Diffusion coefficient of an exclusion process with neighbour-dependent hopping

Each site of an infinite chain is empty (0) or holds a particle (1). Strings of adjacent sites change at these rates:
0100 ⇌ 0010: 10 both ways
1100 ⇌ 1010: 1 both ways
1101 ⇌ 1011: 1 both ways
In equilibrium the sites are independent, and 0, 1 have probabilities 3/4, 1/4. Particles are conserved, so there is no gap: if nothing else is conserved, hydrodynamics predicts that a wave of small wave number k relaxes at the rate Dk². Bound the Green–Kubo coefficient D.

Bounds are rounded outwards (lower ones down, upper ones up). Percentages come from the printed bounds, and the one after “at least” is rounded down.

The density is 1/4, and the particle number's variance per site is χ = 3/16. By the Varadhan–Spohn formula, Dχ is the infimum of ΣPc(d + δG)². The sum is over the forward moves, of probability P, rate c and particle displacement d, and δG is the change in any weighted count G of local patterns. G = 0 gives Dχ ≤ (27/256)(10) + (9/256) + (3/256) = 141/128, so D ≤ 47/8.

Upper bounds. Let N count a pattern, with * for any site. Scaling one count optimally removes b²/A, where b = ΣPc·d·δG and A = ΣPc·δG². For G = N(1*11) − N(11*1), the flux Pc, in units of 1/65536, splits by (d, δG) as (1, −1): 945, (1, 0): 62175, (1, 1): 8559, (1, 2): 513. The best distinct gains from a pattern of up to 4 sites that contains no 0, alone or less its mirror image:
G | b | A | D ≤
N(11) | −9/256 | 9/256 | 5.688
N(1*1) | 9/256 | 459/1024 | 5.861
N(111) | −9/1024 | 27/2048 | 5.844
N(1*11) | 135/2048 | 171/2048 | 5.598
N(11*1) | −135/2048 | 657/8192 | 5.587
N(1*11) − N(11*1) | 135/1024 | 0.1763 | 5.350
Together, N(1*11) − N(11*1) and N(11) have A = [[2889,216], [216,576]]/16384 and b = (135/1024, −9/256). The weights −A⁻¹b = (−11/13, 137/104) remove b·A⁻¹b, and give D ≤ 5.034.

Lower bounds. Take other reversible rates a, of either sign, on the same moves, such that forward minus backward rates in a window equal h(window less its last site) − h(window less its first). Then ΣPa·δG = 0 for every G, and Cauchy–Schwarz gives Dχ ≥ (ΣPad)²/Σ(Pa²/c).
With each rule padded to 4 sites, take a = 1 for 0100→0010, −1 for 1101→1011, and otherwise 0. Then h = [*1*] − [*11] + [1*1] − [11*], where brackets test a pattern. So Dχ ≥ (3/32)²/(57/2560), and D ≥ 40/19.

Optimizing over all patterns, or all such rates, within a window:
sites | independent choices of a | D ≥ | D ≤ | seconds
2 | – | – | 5.688 | <0.01
3 | – | – | 5.688 | <0.01
4 | 1 | 2.105 | 5.023 | <0.01
5 | – | – | 4.700 | 0.01
6 | 1 | 2.105 | 4.457 | 0.03
7 | – | – | 4.296 | 0.1
8 | 3 | 2.429 | 4.185 | 0.6
10 | 11 | 2.693 | – | 1

So 2.693 ≤ D ≤ 4.185, a width of 36% of the upper bound. The uncorrelated estimate G = 0 is too high by at least 40%. With the same rates at other densities (a on 8 sites, G on 7):
density | bound from G = 0 | D ≥ | D ≤
1/28 | 9.335 | 9.193 | 9.249
1/10 | 8.200 | 7.302 | 7.763
1/2 | 3.000 | none | 0.9617
3/4 | 1.375 | 0.4520 | 0.5370